Ground-state bootstrap of three planar rotors with chiral coupling

The angles φⱼ have period 2π, and nⱼ = −i ∂/∂φⱼ has no cut-off. H = n₁² + n₂² + 2n₃² + V, with
  V = cos φ₁ + 3 sin(φ₁ − φ₂) + 3 sin(φ₂ − φ₃).
Bound the ground energy E₀ on both sides.

Bounds, including derived ones, are rounded outwards (lower ones down, upper ones up). Gaps and growth factors come from the printed numbers.

The ground state is invariant under (φ₁, φ₂, φ₃) → (−φ₁, −φ₂ + π, −φ₃). For an angle θ, write i[H, θ] = 2κm with [θ, m] = i, and V′ = i[m, V]. The stationarity of m sin tθ is the recursion 2κt⟨m cos tθ m⟩ = ⟨V′ sin tθ⟩ − ½κt³⟨cos tθ⟩. For instance, at t = 1:
  θ = φ₁: κ = 1, m = n₁, V′ = −sin φ₁ + 3 cos(φ₁ − φ₂)
    ⟨m cos θ m⟩ = −0.25 − 0.25⟨cos φ₁⟩ + 0.75⟨sin φ₂⟩ + 0.25⟨cos 2φ₁⟩ + 0.75⟨sin(2φ₁ − φ₂)⟩
  θ = φ₁ − φ₂: κ = 2, m = 0.5n₁ − 0.5n₂, V′ = −0.5 sin φ₁ + 3 cos(φ₁ − φ₂) − 1.5 cos(φ₂ − φ₃)
    ⟨m cos θ m⟩ = (−⟨cos φ₂⟩ − 3⟨sin(φ₁ − φ₃)⟩ − 4⟨cos(φ₁ − φ₂)⟩ + ⟨cos(2φ₁ − φ₂)⟩ + 6⟨sin(2φ₁ − 2φ₂)⟩ − 3⟨sin(φ₁ − 2φ₂ + φ₃)⟩)/16
  θ = φ₂ − φ₃: κ = 3, m = (n₂ − 2n₃)/3, V′ = −cos(φ₁ − φ₂) + 3 cos(φ₂ − φ₃)
    ⟨m cos θ m⟩ = (−⟨sin(φ₁ − φ₃)⟩ − 3⟨cos(φ₂ − φ₃)⟩ + ⟨sin(φ₁ − 2φ₂ + φ₃)⟩ + 3⟨sin(2φ₂ − 2φ₃)⟩)/12

For a real periodic F, H is the local energy ε = (H exp F)/exp F plus a positive form in the operators ∂ⱼ − ∂ⱼF. Take
  F = −0.4 cos φ₁ − 0.6 sin(φ₁ − φ₂) − 0.5 sin(φ₂ − φ₃)
  ∂₁F = 0.4 sin φ₁ − 0.6 cos(φ₁ − φ₂)
  ∂₂F = 0.6 cos(φ₁ − φ₂) − 0.5 cos(φ₂ − φ₃)
  ∂₃F = 0.5 cos(φ₂ − φ₃)
  ε = −0.815 + 0.6 cos φ₁ + 0.24 sin φ₂ + 0.08 cos 2φ₁ + 0.3 cos(φ₁ − φ₃) + 1.8 sin(φ₁ − φ₂) + 1.5 sin(φ₂ − φ₃) + 0.24 sin(2φ₁ − φ₂) − 0.36 cos(2φ₁ − 2φ₂) + 0.3 cos(φ₁ − 2φ₂ + φ₃) − 0.375 cos(2φ₂ − 2φ₃)
A sum of squares proves ε ≥ −4.2, so E₀ ≥ −4.2. With more harmonics,
  F = −0.38 cos φ₁ − 0.1 cos(φ₁ − φ₃) − 0.81 sin(φ₁ − φ₂) − 0.66 sin(φ₂ − φ₃) + 0.05 cos(2φ₁ − 2φ₂) − 0.01 cos(φ₁ − 2φ₂ + φ₃) + 0.03 cos(2φ₂ − 2φ₃)
  ε = −1.41245 + 0.62 cos φ₁ + 0.3078 sin φ₂ − 0.038 cos φ₃ + 0.0722 cos 2φ₁ + 0.24 cos(φ₁ − φ₃) + 1.3236 sin(φ₁ − φ₂) + 0.9579 sin(φ₂ − φ₃) + 0.038 cos(2φ₁ − φ₃) + 0.3078 sin(2φ₁ − φ₂) + 0.038 cos(φ₁ − 2φ₂) − 0.0038 cos(2φ₂ − φ₃) + 0.009 cos(2φ₁ − 2φ₃) + 0.147 sin(2φ₁ − φ₂ − φ₃) − 0.2571 cos(2φ₁ − 2φ₂) + 0.1806 sin(φ₁ + φ₂ − 2φ₃) + 0.4866 cos(φ₁ − 2φ₂ + φ₃) − 0.2924 cos(2φ₂ − 2φ₃) − 0.038 cos(3φ₁ − 2φ₂) + 0.0038 cos(2φ₁ − 2φ₂ + φ₃) − 0.01 cos(3φ₁ − 2φ₂ − φ₃) − 0.162 sin(3φ₁ − 3φ₂) + 0.0903 sin(2φ₁ − 3φ₂ + φ₃) − 0.012 cos(φ₁ + 2φ₂ − 3φ₃) − 0.075 sin(φ₁ − 3φ₂ + 2φ₃) − 0.1188 sin(3φ₂ − 3φ₃) + 0.01 cos(4φ₁ − 4φ₂) − 0.003 cos(3φ₁ − 4φ₂ + φ₃) + 0.00635 cos(2φ₁ − 4φ₂ + 2φ₃) − 0.0024 cos(φ₁ − 4φ₂ + 3φ₃) + 0.0054 cos(4φ₂ − 4φ₃)
Now ε ≥ −3.63, so E₀ ≥ −3.63.

At level L, an operator O combines products of up to L of V's exponentials, and of up to L − 1 with one nⱼ. Every state has ⟨O†O⟩ ≥ 0, and the ground state is stationary and has ⟨O†[H, O]⟩ ≥ 0 too. The least and greatest ⟨H⟩ that they allow bound E₀, by exactly checked semidefinite duals. The gap is from the lower bound to the best trial energy, relative to the energy gained from V, −E₀ ≈ 3.11.

L | operators | lower, from ⟨O†O⟩ alone | lower | upper | gap | seconds
1 | 10 | −3.65 | −3.50 | none | 0.13 | 0.09
2 | 46 | −3.170 | −3.126 | −1.54 | 0.0068 | 2

Trial states give E₀ ≤ −2.63 (a product state) and E₀ ≤ −3.105 (all |nⱼ| ≤ 9). With constraints left out at level 2:

restriction | lower | distance from the best trial energy grows by
no exponential multiplies an nⱼ | −3.22 | ×5.5
only multiples of one term's angle | −3.132 | ×1.3
no new operator uses φ₁ | −3.171 | ×3.1
no new operator uses φ₁ − φ₂ | −3.25 | ×6.9
no new operator uses φ₂ − φ₃ | −3.30 | ×9.3

The constraints bound other means too. The last two columns are uncertified.

mean of | certified at level 2, with ⟨H⟩ ≤ the trial energy | an optimum of ⟨O†O⟩ ≥ 0 at level 1 | product state
sin(φ₁ − φ₂) | [−0.732, −0.704] | −0.73 | −0.67
sin(φ₂ − φ₃) | [−0.661, −0.603] | −0.66 | −0.55
cos φ₁ | [−0.724, −0.658] | −0.72 | −0.81
n₁² | [0.495, 0.556] | 0.39 | 0.59
n₁n₂ | [−0.275, −0.232] | −0.19 | 0 within 10⁻⁴
n₃² | [0.242, 0.317] | 0.21 | 0.29

O = −sin φ₁ − 0.5 cos(φ₁ − φ₂) − 0.1 cos(φ₂ − φ₃) has zero mean, ⟨O[H, O]⟩ ≤ 0.427 and ⟨O²⟩ ≥ 0.299, so E₁ − E₀ ≤ 1.429 (diagonalization gives 0.740). Second-order perturbation theory gives −4.25, which is provably too low. The harmonic approximation min V + ½Σω, with min V ≈ −7 and ω ≈ 0.84, 3.07, 4.68, gives −2.705, which is provably too high.